The order of levels in a quadratic-plus-quartic potential in three dimensions

(a) A particle in three dimensions has H = −∇² + V with V = r⁴ − r²/4 (ħ²/2m = 1). Let E(n, ℓ) be the level with n radial nodes and angular momentum ℓ ≥ 0. Place E(1, 0) among the nodeless levels E(0, ℓ).
(b) Place E(1, 2) among the nodeless levels E(0, ℓ). The rest is as in (a).

Bounds are rounded outwards (lower ones down, upper ones up). Percentages come from the rounded numbers as printed.

(a) Sector ℓ = 0. Here ∇²ψ = ψ″ + 2ψ′/r, with weight r². The harmonic potential V₀ = 4r² has levels eₙ = 2(4n + 3). Since
  V − V₀ + 289/64 = r⁴ − 17r²/4 + 289/64 = (r² − 17/8)² ≥ 0
min–max gives E(1, 0) ≥ 14 − 289/64 = 607/64.

Take φ = e^(−r²) and the orthogonal χ = (r² − 3/4)φ. Matrix elements are taken as (g, Hh) = ∫(g′h′ + Vgh). Averaging over the normalized φ², ⟨rⁿ⁺²⟩/⟨rⁿ⟩ = (n + 3)/4, so ⟨r²⟩ = 3/4, ⟨r⁴⟩ = 15/16, ⟨r⁶⟩ = 105/64 and ⟨r⁸⟩ = 945/256. Then
  (φ, Hφ) = ⟨r⁴ + 15r²/4⟩ = 15/16 + 45/16 = 15/4
  (φ, Hχ) = ⟨r⁶ + 3r⁴ − 109r²/16⟩ = 105/64 + 45/16 − 327/64 = −21/32
  (χ, Hχ) = ⟨r⁸ + 9r⁶/4 − 209r⁴/16 + 775r²/64⟩ = 945/256 + 945/256 − 3135/256 + 2325/256 = 135/32
  ‖χ‖² = ⟨r⁴ − 3r²/2 + 9/16⟩ = 15/16 − 9/8 + 9/16 = 3/8
The Ritz values solve (E − 15/4)(E − 45/4) = 147/128, so E(0, 0) ≤ 15/2 − √((15/4)² + 147/128) = 15/2 − √3894/16 < 3.60 and E(1, 0) ≤ 15/2 + √((15/4)² + 147/128) = 15/2 + √3894/16 < 11.41.

Sector ℓ = 1, where ψ = rf(r) times a harmonic and the weight is r⁴. The state f = e^(−ar²/2) has ⟨rⁿ⁺²⟩/⟨rⁿ⟩ = (n + 5)/(2a), and kinetic energy 5a/2. So ⟨H⟩ = 5a/2 + 35/(4a²) − 5/(8a), which has a minimum near a = 1.87, and a = 2 gives E(0, 1) ≤ 5 + 35/16 − 5/16 = 55/8 < 6.88.

Sector ℓ = 3, where ψ = r³f(r) times a harmonic and the weight is r⁸. Here H ≥ inf U with U = V + div W − W² and div W = W′ + 8W/r. For W = 2r,
  div W = 18 and W² = 4r²
  U = r⁴ − 17r²/4 + 18
  U − 863/64 = r⁴ − 17r²/4 + 289/64 = (r² − 17/8)² ≥ 0
so E(0, 3) ≥ 863/64 > 13.48.

So E(0, 1) < E(1, 0) < E(0, 3), with 9.48 ≤ E(1, 0) ≤ 11.41, a width of 25% of its numerical height above E(0, 0). These bounds don't place E(0, 2). Numerically (uncertified), E(1, 0) ≈ 11.252, E(0, 0) ≈ 3.571, E(0, 1) ≈ 6.771, E(0, 2) ≈ 10.411 and E(0, 3) ≈ 14.406.

(b) Sector ℓ = 2. Writing ψ = r²Yf(r), with Y a spherical harmonic, makes f a radial function in 7 dimensions, with ∇²f = f″ + 6f′/r and weight r⁶. Let ξ = P exp(−∫W dr) have one node. States that vanish at ξ's node form a subspace of codimension one, on which Barta's argument works on each side, so E(1, 2) ≥ inf U with U = Hξ/ξ = V + div W − W² + (2WP′ − ∇²P)/P and div W = W′ + 6W/r. W is chosen to cancel the pole, and primes mean d/dr. Take P = r² − 3/2 and W = 7r/3. Then
  2WP′ − ∇²P = 28r²/3 − 14 = (28/3)(r² − 3/2)
  V + div W − W² = r⁴ − 205r²/36 + 49/3
  U = r⁴ − 205r²/36 + 77/3
  U − 35/2 = r⁴ − 205r²/36 + 49/6 = (r² − 205/72)² + 311/5184 ≥ 0
so E(1, 2) ≥ 35/2 = 17.5.

Take φ = √r·e^(−5r²/4) and the orthogonal χ = (r² − 8/5)φ. Averaging over the normalized φ², ⟨rⁿ⁺²⟩/⟨rⁿ⟩ = (n + 8)/5, so ⟨1/r²⟩ = 5/6, ⟨r²⟩ = 8/5, ⟨r⁴⟩ = 16/5, ⟨r⁶⟩ = 192/25 and ⟨r⁸⟩ = 2688/125. Then
  (φ, Hφ) = ⟨r⁴ + 6r² − 5/2 + 1/(4r²)⟩ = 16/5 + 48/5 − 5/2 + 5/24 = 1261/120
  (φ, Hχ) = ⟨r⁶ + 22r⁴/5 − 171r²/10 + 21/4 − 2/(5r²)⟩ = 192/25 + 352/25 − 684/25 + 21/4 − 1/3 = −41/60
  (χ, Hχ) = ⟨r⁸ + 14r⁶/5 − 1457r⁴/50 + 4561r²/100 − 52/5 + 16/(25r²)⟩ = 2688/125 + 2688/125 − 11656/125 + 9122/125 − 52/5 + 8/15 = 4826/375
  ‖χ‖² = ⟨r⁴ − 16r²/5 + 64/25⟩ = 16/5 − 128/25 + 64/25 = 16/25
The Ritz values solve (E − 1261/120)(E − 2413/120) = 1681/2304, so E(0, 2) ≤ 1837/120 − √((24/5)² + 1681/2304) < 10.44 and E(1, 2) ≤ 1837/120 + √((24/5)² + 1681/2304) < 20.19.

Sector ℓ = 3, where ψ = r³f(r) times a harmonic and the weight is r⁸. Take f = φ = r² e^(−3r²/2), so that f′/φ = 2/r − 3r. Averaging over the normalized φ², ⟨rⁿ⁺²⟩/⟨rⁿ⟩ = (n + 13)/6, so ⟨1/r²⟩ = 6/11, ⟨r²⟩ = 13/6 and ⟨r⁴⟩ = 65/12. Then
  kinetic = ⟨9r² − 12 + 4/r²⟩ = 39/2 − 12 + 24/11 = 213/22
  potential = ⟨r⁴ − r²/4⟩ = 65/12 − 13/24 = 39/8
and E(0, 3) ≤ 213/22 + 39/8 = 1281/88 < 14.56.

Sector ℓ = 5, where ψ = r⁵f(r) times a harmonic and the weight is r¹². Here H ≥ inf U with U = V + div W − W² and div W = W′ + 12W/r. For W = 5r/2,
  div W = 65/2 and W² = 25r²/4
  U = r⁴ − 13r²/2 + 65/2
  U − 175/8 = r⁴ − 13r²/2 + 85/8 = (r² − 13/4)² + 1/16 ≥ 0
so E(0, 5) ≥ 175/8 > 21.87.

So E(0, 3) < E(1, 2) < E(0, 5), with 17.50 ≤ E(1, 2) ≤ 20.19, a width of 28% of its numerical height above E(0, 2). These bounds don't place E(0, 4). Numerically (uncertified), E(1, 2) ≈ 20.092, E(0, 2) ≈ 10.411, E(0, 3) ≈ 14.406, E(0, 4) ≈ 18.705 and E(0, 5) ≈ 23.271.